Is there a gap in a four-state chain with the moves 02 ↔ 11 ↔ 20 and 22 ↔ 31?

Each site of an infinite chain has the states |0⟩, |1⟩, |2⟩, |3⟩, and H = Σhᵢ, where hᵢ acts on 2 consecutive sites as P₁ + P₂, with orthogonal projectors on
P₁: 2|02⟩ − |11⟩ + 2|20⟩
P₂: |22⟩ − 2|31⟩
Bound Δ, the infimum of the positive spectrum over all finite defects and domain walls between zero-energy states.

All bounds are rounded outwards (lower ones down, upper ones up). The percentage width comes from the printed bounds, as does the percentage after “at least”, which is rounded down.

The moves conserve the count N(1) + 2N(2) + 3N(3). Up to period 3, the repeating patterns on which no term acts are 0, 3, 01, 03, 12, 23, 001, 003, 013, 033, 132 and 233.

Upper bounds. H maps a finite defect in such patterns only to other shapes and positions of it, and any positive level among these is at least Δ (z is the Bloch phase per step, tried at ±1). A search of hundreds of defects for low levels gave these examples:
- …333 1 333… and …333 22 333… form a closed class, which stays in place. On it 5H = [[4,−2], [−2,1]]. Here there is 1 zero mode, and the next level is 1.
- …333 12 333…, …333 222 333… and …333 231 333… form a closed class, which stays in place. On it 5H = [[4,−2,0], [−2,2,−2], [0,−2,4]]. Here there is 1 zero mode, and the next level is 4/5.
- …000 2 000… and …000 11 000… form a closed class, which travels in steps of 1. On it 9H = [[8+4z+4z⁻¹,−2−2z⁻¹], [−2−2z,1]]. At z = −1 there is 1 zero mode, and the next level is 1/9.

On 3 sites, h₁+h₂ splits the strings on which it acts into connected classes:
002 011 020 110 200: [[4,−2,4,0,0], [−2,1,−2,0,0], [4,−2,8,−2,4], [0,0,−2,1,−2], [0,0,4,−2,4]]/9, eigenvalues 0 (×3), 5/9, 13/9
021 102 111 120 201: [[4,0,−2,0,4], [0,4,−2,4,0], [−2,−2,2,−2,−2], [0,4,−2,4,0], [4,0,−2,0,4]]/9, eigenvalues 0 (×3), 8/9, 10/9
022 031 112 202 211 220 310: [[29,−18,−10,20,0,0,0], [−18,36,0,0,0,0,0], [−10,0,5,−10,0,0,0], [20,0,−10,40,−10,20,0], [0,0,0,−10,5,−10,0], [0,0,0,20,−10,29,−18], [0,0,0,0,0,−18,36]]/45, characteristic polynomial x³(45x² − 70x + 21)(45x² − 110x + 61), eigenvalues 0 (×3), (35 − 2√70)/45, (55 − 2√70)/45, (35 + 2√70)/45, (55 + 2√70)/45
023 113 203: [[4,−2,4], [−2,1,−2], [4,−2,4]]/9, eigenvalues 0 (×2), 1
122 131 (and 2 more with this spectrum): [[1,−2], [−2,4]]/5, eigenvalues 0, 1
221 302 311 320: [[9,0,−18,0], [0,20,−10,20], [−18,−10,41,−10], [0,20,−10,20]]/45, characteristic polynomial x²(45x² − 90x + 41), eigenvalues 0 (×2), (15 − 2√5)/15, (15 + 2√5)/15
222 231 312: [[2,−2,−2], [−2,4,0], [−2,0,4]]/5, eigenvalues 0, 4/5, 6/5

A short certificate, checked exactly, is M = 0.25{h₁,h₂} + 0.5{h₂,h₃} + 0.25{h₃,h₄} + 0.5{h₁,h₃} + 0.5{h₂,h₄} + {h₁,h₄} + ΣᵢΣ_P aᵢ(P) Pᵢ ≥ 0, where h = ΣP:
projector | a₁, a₂, a₃, a₄ | 1 − Σa
P₁ | 0.1, 0.37, 0.35, 0.13 | 0.05
P₂ | 0.15, 0.35, 0.3, 0.15 | 0.05
The anticommutators have total weight 1 at each distance up to 3, as in H², and farther terms commute and have products ≥ 0. So the translates of M add up to at most H² − 0.05H, and Δ ≥ 0.05.

Lower bounds. Let εₘ be the least nonzero level of m consecutive terms with open ends. Terms more than 1 apart commute, so their products are ≥ 0, and ‖h‖ ≤ 1. Squaring the block and adding its translates, as Knabe did, then gives Δ ≥ (mεₘ − 1)/(m − 1), which no length below makes positive. Gosset and Mozgunov's weights j(m + 1 − j) on the terms give (35/32)(ε₅ − 1/7) at m = 5. More flexibly, a semidefinite program makes Σᵢⱼhᵢhⱼ/(m − |i − j|) − γΣhᵢ/m + Y⊗1 − 1⊗Y ≥ 0 on the block, where Y acts on the excited states of m − 1 terms, within each class of strings that they connect. Over all translates Y cancels and only distant products are missing, so H² ≥ γH and Δ ≥ γ.
m | largest matrix | εₘ ≥ | in the class of | Gosset–Mozgunov | unknowns in Y | γ | seconds
2 | 7 | 0.4059 | 022 | none | 2 | fails (≈ −0.19) | 0.02
3 | 18 | 0.2705 | 0222 | none | 26 | 0.0748 | 0.2
4 | 51 | 0.2096 | 02222 | 2/175 | 283 | 0.0934 | 0.8
5 | 143 | 0.1761 | 022222 | 0.0363 | 3046 | 0.0957 | 13

What mattered at m = 4. Each version of that inequality is limited by a worst block state (uncertified), whose products at distance 0, 1, … add up to about the best γ, in units of its energy. With Y = 0 it has 14, 36, 36, 14% of its energy on successive terms, whereas Y forces equal shares.
version | % of its energy in the leading parts of h | products by distance | γ
Y = 0 | P₁: 88, P₂: 12 | 1.000, −1.081, 0.047, 0.001 | none
no products beyond distance 1 | P₁: 82, P₂: 18 | 1.0000, −0.9989 | 0.00109
full | P₁: 89, P₂: 11 | 1.0000, −0.9464, 0.0398, ≈0 | 0.0934

So 0.0957 ≤ Δ ≤ 1/9, a width of 14% of the upper bound. The level ε₅ exceeds Δ by at least 58%.